Ground-state bootstrap of an anharmonic well in a magnetic field

A spinless particle of unit mass and charge moves in ℝ³, with ħ = 1, in a uniform field B = 2 along z. H = ½(p − A)² + V, with A = ½B(−y, x, 0) and
  V = −x² + 0.25x⁴ + 0.5y² + 0.1y⁴ + z⁴ − 0.1x²z² − xz.
Bound the ground energy E₀ on both sides.

Bounds, including those on V and trial energies, are rounded outwards (lower ones down, upper ones up). Widths, growth factors and percentages come from the printed numbers, and keep two significant digits.

Expanded,
  H = 0.5p_x² + 0.5p_y² + 0.5p_z² − xp_y + yp_x + 0.25x⁴ − 0.1x²z² + 0.1y⁴ + z⁴ − 0.5x² − xz + y².
Means are averaged over the symmetries y → −y with complex conjugation; (x, y, z) → (−x, −y, −z). The equations of motion are
  i[H, x] = p_x + y
  i[H, y] = p_y − x
  i[H, z] = p_z
  i[H, p_x] = p_y − x³ + 0.2xz² + x + z
  i[H, p_y] = −p_x − 0.4y³ − 2y
  i[H, p_z] = 0.2x²z − 4z³ + x
and stationarity gives
  O = xy: ⟨xp_y⟩ + ⟨yp_x⟩ − ⟨x²⟩ + ⟨y²⟩ = 0
  O = xp_x: ⟨p_x²⟩ + ⟨xp_y⟩ + ⟨yp_x⟩ − ⟨x⁴⟩ + 0.2⟨x²z²⟩ + ⟨x²⟩ + ⟨xz⟩ = 0
  O = yp_y: ⟨p_y²⟩ − ⟨xp_y⟩ − ⟨yp_x⟩ − 0.4⟨y⁴⟩ − 2⟨y²⟩ = 0
  O = zp_z: ⟨p_z²⟩ + 0.2⟨x²z²⟩ − 4⟨z⁴⟩ + ⟨xz⟩ = 0
  O = p_xp_y: −⟨p_x²⟩ + ⟨p_y²⟩ − ⟨x³p_y⟩ + 0.2⟨xz²p_y⟩ − 0.4⟨y³p_x⟩ + ⟨xp_y⟩ − 2⟨yp_x⟩ + ⟨zp_y⟩ = 0
No operator lowers the ground energy, so ⟨O†[H, O]⟩ ≥ 0:
  O = x − iy: −⟨xp_y⟩ + ⟨yp_x⟩ + ⟨x²⟩ + ⟨y²⟩ + 1 ≥ 0
  O = p_x + ip_y: −⟨p_x²⟩ − ⟨p_y²⟩ + ⟨x³p_y⟩ − 0.2⟨xz²p_y⟩ − 0.4⟨y³p_x⟩ − ⟨xp_y⟩ − 2⟨yp_x⟩ − ⟨zp_y⟩ + 1.5⟨x²⟩ + 0.6⟨y²⟩ − 0.1⟨z²⟩ + 0.5 ≥ 0
  O = p_x − ip_y: ⟨p_x²⟩ + ⟨p_y²⟩ − ⟨x³p_y⟩ + 0.2⟨xz²p_y⟩ + 0.4⟨y³p_x⟩ + ⟨xp_y⟩ + 2⟨yp_x⟩ + ⟨zp_y⟩ + 1.5⟨x²⟩ + 0.6⟨y²⟩ − 0.1⟨z²⟩ + 0.5 ≥ 0
  O = p_x − ix: −⟨p_x²⟩ + ⟨xp_y⟩ − ⟨yp_x⟩ − ⟨x⁴⟩ + 0.2⟨x²z²⟩ + 2.5⟨x²⟩ + ⟨xz⟩ − 0.1⟨z²⟩ ≥ 0
  O = p_z − iz: −⟨p_z²⟩ + 0.2⟨x²z²⟩ − 4⟨z⁴⟩ − 0.1⟨x²⟩ + ⟨xz⟩ + 6⟨z²⟩ + 0.5 ≥ 0

The lowest Landau level and V ≥ −1.957, which a sum of squares proves, give E₀ ≥ −0.957. With mixed moments, H equals −0.1 + Σ v†Gv, where the positive pivots of G's Gaussian elimination show that it is a sum of squares:
  v = (z², y², x², 1), G = [1, 0, −0.05, −0.6; 0, 0.1, 0, −0.025; −0.05, 0, 0.25, −0.607; −0.6, −0.025, −0.607, 2.053], pivots ≈ 1.0, 0.10, 0.25, 0.047
    v†Gv = 0.25x⁴ − 0.1x²z² + 0.1y⁴ + z⁴ − 1.214x² − 0.05y² − 1.2z² + 2.053
  v = (ip_z, p_y, ip_x, z, iy, x), G = [0.5, −0.068, 0, 0.749, 0, −0.234; −0.068, 0.5, −0.421, 0, −0.69, −0.5; 0, −0.421, 0.5, −0.166, 0.5, 0.514; 0.749, 0, −0.166, 1.2, −0.091, −0.5; 0, −0.69, 0.5, −0.091, 1.05, 0.709; −0.234, −0.5, 0.514, −0.5, 0.709, 0.714], pivots ≈ 0.50, 0.49, 0.14, 0.012, 0.019, 8.2×10⁻⁴
    v†Gv = 0.5p_x² + 0.5p_y² + 0.5p_z² − xp_y + yp_x + 0.714x² − xz + 1.05y² + 1.2z² − 1.953
So E₀ ≥ −0.1.

By themselves, squares O†O with O above weight 2 add nothing, since their leading terms can't cancel. They count in the rows that impose both ⟨O†O⟩ ≥ 0 and ⟨O†[H, O]⟩ ≥ 0. The weights are 1 for x, y and z and 2 for each momentum. The table has the least and greatest ⟨H⟩ that the constraints allow, for all O up to a weight, from exactly checked semidefinite duals. The width between them is relative to E₀ − min V ≈ 3.03.

constraints | free moments | lower | upper | width | seconds
squares only | 21 | −0.05 | none | — | 0.03
both, weight 2 | 20 | −0.05 | 1.79 | 0.61 | 0.08
both, weight 3 | 56 | 0.991 | 1.45 | 0.15 | 0.3
both, weight 4 | 121 | 1.0695 | 1.126 | 0.019 | 3
both, weight 5 | 245 | 1.07326 | 1.0817 | 0.0028 | 56

A trial state with 24 oscillator states a mode gives E₀ ≤ 1.07338. With constraints left out at weight 4, each bound's distance from the opposite end of the best interval, [1.07326, 1.07338], grows by the factor in brackets:

restriction | lower | upper
momenta appear in no product | 0.78 (×76) | 1.78 (×13)
no product of two momenta | 1.054 (×5.0) | 1.20 (×2.4)
no O above weight 2 mixes variables | 1.030 (×11) | 1.29 (×4.1)
⟨O†[H, O]⟩ ≥ 0 only to weight 3, stationarity kept | 0.991 (×21) | 1.45 (×7.1)
⟨O†O⟩ only to weight 3 | 1.028 (×12) | 1.25 (×3.4)

With ⟨H⟩ at most the trial state's energy, the constraints bound other means, beside uncertified values.

mean of | certified at weight 4 | an optimum with squares only
L = xp_y − yp_x | [1.51, 1.67] | 1.97
x² + y² | [2.14, 2.26] | 2.82
x² − y² | [1.528, 1.598] | 2.33
(x² + y²)² | [6.56, 7.01] | 7.93

The trial states (x + iy)ᵐ exp(−(x² + y²)/4v − z²/1.12) have energies
  m = 0: 0.25/v + 23857/35000 + 0.472v + 1.05v² ≤ 1.661 at v = 0.43
  m = 1: 0.5/v − 11143/35000 + 0.944v + 3.15v² ≤ 1.811 at v = 0.39
At B = 0, weight 4 and a trial state put the ground energy in [0.6760, 0.6787], so the diamagnetic shift is in [0.39456, 0.39738]. Keeping the zero-field state adds B²⟨x² + y²⟩/8 ≈ 1.021, which is 160% above the shift's upper bound. In other fields, at weight 4:

B | E₀ | ⟨xp_y − yp_x⟩
1 | [0.796, 0.876] | [0.44, 0.80]
3 | [1.402, 1.460] | [2.40, 2.81]
4 | [1.780, 1.833] | [3.58, 3.95]